Two electrons in a triple well, in one dimension

Two electrons (ħ = m = 1) move in the continuum on the whole line, in the potential v(x) = −4 exp(−(x + 3)²) − 5 exp(−x²) − 4 exp(−(x − 3)²). They have the softened Coulomb repulsion w(r) = 1/√(r² + 0.0625). E is the lowest singlet, and E′ the lowest triplet.

Bounds, including those on v, orbital energies and Onsager's cost, are rounded outwards (lower ones down, upper ones up). Gaps come from the printed numbers.

Cutting the line at ±7 with Neumann conditions can only lower E, and v ≥ −0.001 outside. With one or two electrons out there, their repulsion dropped and the rest bounded as below, the energy is at least −3.623 − 0.001 = −3.624 or −2 × 0.001 = −0.002. So a lower bound for |x| < 7 holds on the whole line, up to −3.624.

Inside the cuts, orbitals 1 to 5 have energies of at least −3.623, −2.789, −2.785, −1.426, −0.873. Dropping w gives E ≥ −2 × 3.623 = −7.246.

Onsager: w is positive definite, so the two electrons with countercharges 0.3, 0.7 and 0.3 at −3, 0 and 3 have energy ≥ 0, self-terms included. In place of their repulsion, v gains 0.3w(|x + 3|) + 0.7w(|x|) + 0.3w(|x − 3|), at a cost of ½(2 + 0.3² + 0.7² + 0.3²)w(0) + 0.42w(3) + 0.09w(6) ≤ 5.495. The new levels inside the cuts give E ≥ −2 × 1.806 − 5.495 = −9.107, worse than dropping w.

A preliminary trial state gives E ≤ −6.06. Bazley's inequality w ≥ P[P(w + c)⁻¹P]⁻¹P − c holds for any projection P and shift c > 0. If P keeps the orbital products with energy under the cutoff −6.06 + c, all others stay at or above −6.06, and a finite matrix gives the bound. For the orbitals (1,1) alone, ⟨w⟩ ≈ 2.170 would become 1/0.4975 − 0.3 ≈ 1.710 at c = 0.3. The cutoff −5.76 keeps (1,1), (1,2) and (1,3), where 1/(w + 0.3) ≈ [[0.497, 0, −0.062], [0, 1.550, 0], [−0.062, 0, 1.552]]. From unrounded entries and orbital energies, H becomes [[−5.525, 0, 0.081], [0, −6.066, 0], [0.081, 0, −6.059]], which gives −6.072. The best trial state's main configurations in the first eight orbitals have these uncertified weights.
orbitals | energy | in that matrix's lowest state | in the best trial state
(1,3) | −3.623 − 2.785 = −6.408 | 0.9785 | 0.9803
(1,1) | −2 × 3.623 = −7.246 | 0.0215 | 0.0168
(2,2) | −2 × 2.789 = −5.578 | left out | 0.0009
(1,5) | −3.623 − 0.873 = −4.496 | left out | 0.0009
(2,4) | −2.789 − 1.426 = −4.215 | left out | 0.0008
all others | – | under 0.0005 | 0.0003

Rayleigh–Ritz with walls at ±7 gives upper bounds, and gaps are relative to w's effect, 1.18.
c | cutoff | Neumann states | lower | upper | gap | time
0.3 | −5.76 | 3 | −6.072 | −6.055 | 1.4% | 30 ms
2 | −4.06 | 11 | −6.0632 | −6.0618 | 0.12% | 30 ms
5 | −1.06 | 43 | −6.06276 | −6.06256 | 0.017% | 30 ms
10 | 3.94 | 127 | −6.062699 | −6.062646 | 0.0045% | 40 ms
30 | 23.94 | 454 | −6.0626805 | −6.0626735 | 0.00059% | 0.19 s
At the fixed cutoff 3.94, c = 0.5 gives −6.062923, c = 5 gives −6.062736, c = 10 gives −6.062699 and c = 11 gives only the omitted states' 3.94 − 11 = −7.06. Altogether −6.0626805 ≤ E ≤ −6.0626735.

The same method encloses the other state.
state | bound without w (inside the cuts) | main orbitals and weight | lower | upper | minus E
lowest triplet | −6.412 | (1,2), over 99% | −6.059999 | −6.059986 | [0.0026745, 0.0026945]

Other repulsions give:
w | E | E′ − E
0.1/√(r² + 0.0625) | [−7.03028, −7.03024] | [0.65441, 0.65446]
0.25/√(r² + 0.0625) | [−6.71615, −6.71599] | [0.39341, 0.39358]
0.5/√(r² + 0.0625) | [−6.27464, −6.27447] | [0.04006, 0.04024]
1.5/√(r² + 0.0625) | [−5.88885, −5.88883] | [0.00098, 0.00101]